Free energy of the Blume–Capel model on a two-dimensional net with coordination 3, 5 and 6

The infinite net has sites A, B, C and D in each cell (x,y). The bonds are A–B, A–D, A–D(0,−1), B–B(0,1), B–C(−1,−1), B–C(−1,1), C–C(0,1), C–D(0,−1), C–D(0,1), D–D(0,1) and their translates, where a bare letter means cell 0. Each site has a spin σ = +1, 0 or −1. The Boltzmann weight has a factor (3/5)^(σᵢσⱼ) for each bond and (1/8)^(σᵢ²) for each site. Z sums these weights on a box of N sites with free boundaries. Bound p = lim (ln Z)/N, which is −βf per site.

Bounds are rounded outwards (lower ones down, upper ones up). Gaps and percentages come from the printed numbers.

Give the states +, 0, − independent probabilities (1/10, 4/5, 1/10) on every site. By Gibbs–Bogoliubov, p is at least any state's entropy plus its mean log weight, here 0.6390 + (1/5) ln(1/8), so p ≥ 0.2231.

Order the sites by y, then x, then letter, and write the weight as a product of one factor W per site, which depends on that site and on a few earlier ones, its shield. Summing over the last site turns its W into a number R(shield), and so on backwards, so each site multiplies Z by between min R and max R. Moving a positive factor from some sites in one W to their translates in another leaves p unchanged, and can make R more even. Each site is numbered 0, and its shield 1, 2, … is the first k of its list, but always includes those before the semicolon, with which it interacts.
A: D(0,−1); C(0,−1), B(0,−1), C(−1,−1), C(−1,0), D(−1,0), B(1,−1)
B: A, B(0,−1), C(−1,−1); C(−1,0), D(−1,0), C(0,−1), D(0,−1)
C: B(1,−1), D(0,−1), C(0,−1); A, D(1,−1), C(−1,0), C(1,−1)
D: A, D(0,−1), C(0,−1); C, C(−1,0), B, B(1,−1)
Shield states are listed up to reversing all spins.

With nothing moved, only the sites that interact with site 0 matter.
A: W = (3/5)^(σ₀σ₁) · (1/8)^(σ₀²), so R(+) = 3/40 + 1 + 5/24 = 77/60, R(0) = 2×1/8 + 1 = 5/4.
B: W = (3/5)^(σ₀σ₁ + σ₀σ₂ + σ₀σ₃) · (1/8)^(σ₀²), so R(+++) = 0.027 + 1 + 0.579 = 1.606, R(++0) = R(+0+) = R(0++) = 0.045 + 1 + 0.347 = 1.392, R(+0−) = R(+−0) = R(0+−) = R(000) = 2×0.125 + 1 = 1.250, and otherwise R = 1.283.
C: W = (3/5)^(σ₀σ₁ + σ₀σ₂ + σ₀σ₃) · (1/8)^(σ₀²), so R(+++) = 0.027 + 1 + 0.579 = 1.606, R(++0) = R(+0+) = R(0++) = 0.045 + 1 + 0.347 = 1.392, R(+0−) = R(+−0) = R(0+−) = R(000) = 2×0.125 + 1 = 1.250, and otherwise R = 1.283.
D: W = (3/5)^(σ₀σ₁ + σ₀σ₂ + σ₀σ₃) · (1/8)^(σ₀²), so R(+++) = 0.027 + 1 + 0.579 = 1.606, R(++0) = R(+0+) = R(0++) = 0.045 + 1 + 0.347 = 1.392, R(+0−) = R(+−0) = R(0+−) = R(000) = 2×0.125 + 1 = 1.250, and otherwise R = 1.283.
Hence, rounding outwards, 5/4 × 1.250 × 1.250 × 1.250 ≤ e^(4p) ≤ 77/60 × 1.606 × 1.606 × 1.606, and 0.223 ≤ p ≤ 0.418.

At k = 2, move factors from 1 of D to 0 of A; 1,2 of D to 0,1 of A and 1,3 of D to 0,2 of A.
A: W = (3/5)^(σ₀σ₁) · (1/8)^(σ₀²) · (22/21)^(σ₀²) · (13/12)^(σ₀σ₁ + σ₀σ₂), so R(++) = 0.092 + 1 + 0.186 = 1.278, R(+0) = 0.0851 + 1 + 0.2015 ≈ 1.287, R(+−) = 0.079 + 1 + 0.218 = 1.297, R(0+) = 0.142 + 1 + 0.121 = 1.263, R(00) = 2×0.131 + 1 = 1.262.
B: W = (3/5)^(σ₀σ₁ + σ₀σ₂ + σ₀σ₃) · (1/8)^(σ₀²), so R(+++) = 0.027 + 1 + 0.579 = 1.606, R(++0) = R(+0+) = R(0++) = 0.045 + 1 + 0.347 = 1.392, R(+0−) = R(+−0) = R(0+−) = R(000) = 2×0.125 + 1 = 1.250, and otherwise R = 1.283.
C: W = (3/5)^(σ₀σ₁ + σ₀σ₂ + σ₀σ₃) · (1/8)^(σ₀²), so R(+++) = 0.027 + 1 + 0.579 = 1.606, R(++0) = R(+0+) = R(0++) = 0.045 + 1 + 0.347 = 1.392, R(+0−) = R(+−0) = R(0+−) = R(000) = 2×0.125 + 1 = 1.250, and otherwise R = 1.283.
D: W = (3/5)^(σ₀σ₁ + σ₀σ₂ + σ₀σ₃) · (1/8)^(σ₀²) · (21/22)^(σ₁²) · (12/13)^(σ₁σ₂ + σ₁σ₃), so R(+++) = 1.306, R(++0) = R(+0+) = 1.227, R(++−) = R(+00) = R(+−+) = 0.0716 + 0.9545 + 0.1989 = 1.225, R(+0−) = R(+−0) = 1.293, R(+−−) = 0.2334 + 1.1203 + 0.0840 ≈ 1.438, R(0++) = 1.392, R(0+0) = R(00+) = 1.283, R(0+−) = R(000) = 1.250.
Hence, rounding outwards, 1.261 × 1.250 × 1.250 × 1.225 ≤ e^(4p) ≤ 1.297 × 1.606 × 1.606 × 1.438, and 0.220 ≤ p ≤ 0.393.

At k = 4, move factors from 1,2 of B to 0,3 of A; 1,3 of B to 0,4 of A; 2,3 of B to 0,4 of B; 1,3 of C to 0,4 of B; 2,3 of C to 0,4 of D; 1,2 of D to 0,1 of A; 1,3 of D to 0,2 of A and 2,3 of D to 0,4 of D.
A: W = (3/5)^(σ₀σ₁) · (1/8)^(σ₀²) · (15/14)^(σ₀σ₁ + σ₀σ₂ + σ₀σ₃ + σ₀σ₄). The 41 sums run from R(0+0−) = 2×0.125 + 1 = 1.250 to R(+−−−) = 0.065 + 1 + 0.239 = 1.304.
B: W = (3/5)^(σ₀σ₁ + σ₀σ₂ + σ₀σ₃) · (1/8)^(σ₀²) · (14/15)^(−σ₀σ₄ + σ₁σ₂ + σ₁σ₃ + σ₂σ₃) · (21/20)^(σ₀σ₄). The 41 sums run from R(0000) = 2×0.125 + 1 = 1.250 to R(++−−) = 0.0714 + 1.0714 + 0.2511 ≈ 1.394.
C: W = (3/5)^(σ₀σ₁ + σ₀σ₂ + σ₀σ₃) · (1/8)^(σ₀²) · (20/21)^(σ₁σ₃) · (13/14)^(σ₂σ₃). The 41 sums run from R(+−0+) = 2×0.125 + 1 = 1.250 to R(++−+) = 0.0848 + 1.1308 + 0.2356 ≈ 1.451.
D: W = (3/5)^(σ₀σ₁ + σ₀σ₂ + σ₀σ₃) · (1/8)^(σ₀²) · (14/13)^(σ₀σ₄) · (14/15)^(−σ₀σ₄ + σ₁σ₂ + σ₁σ₃ + σ₂σ₃). The 41 sums run from R(++++) = 0.025 + 0.813 + 0.408 = 1.246 to R(++−−) = 0.070 + 1.071 + 0.258 = 1.399.
Hence, rounding outwards, 1.250 × 1.250 × 1.250 × 1.246 ≤ e^(4p) ≤ 1.305 × 1.394 × 1.452 × 1.399, and 0.222 ≤ p ≤ 0.327.

Next, arbitrary moved factors are optimized for each side separately, the lower one by a local search. The upper bound is then the Markov entropy decomposition, which replaces the entropy per site by that of a site given its shield. Gaps are relative to Δ = p + 0.2877, the gain over uniformly random states, which is 0.526 at the midpoint of the best bounds.
k | shield states | p ≥ | p ≤ | gap/Δ | time
1 | 44 | 0.225 | 0.263 | 7.2% | 0.2 s
2 | 47 | 0.227 | 0.263 | 6.8% | 0.2 s
3 | 56 | 0.228 | 0.257 | 5.5% | 0.2 s
4 | 164 | 0.2336 | 0.2425 | 1.7% | 0.3 s
5 | 488 | 0.2371 | 0.2389 | 0.34% | 0.7 s
6 | 1,460 | 0.23745 | 0.23845 | 0.19% | 4 s
7 | 4,376 | 0.23786 | 0.23801 | 0.029% | 37 s

The Bethe approximation, 0.23780, lies 0.011% of Δ below the best lower bound. At k = 5, the upper bound is 0.418 with nothing moved, 0.2721 with one-site factors, 0.2390 with pairs and 0.2389 with triples, as with all factors.

The local distribution that attains the k = 7 upper bound has, uncertified, ⟨σᵢσⱼ⟩ = −0.027 and ⟨σᵢ²⟩ = 0.225, against 0 and 0.200 in the product state. With the weight (1/8)^(σᵢ²) changed to w^(σᵢ²), the bounds on p are these.
w | product state ≥ | k = 5 ≥ | k = 5 ≤
1/15 | 0.124 | 0.12990 | 0.13021
1/10 | 0.182 | 0.19194 | 0.19289
1/8 | 0.223 | 0.2371 | 0.2389
1/6 | 0.287 | 0.3098 | 0.3134
1/5 | 0.336 | 0.3657 | 0.3712
1/3 | 0.510 | 0.571 | 0.587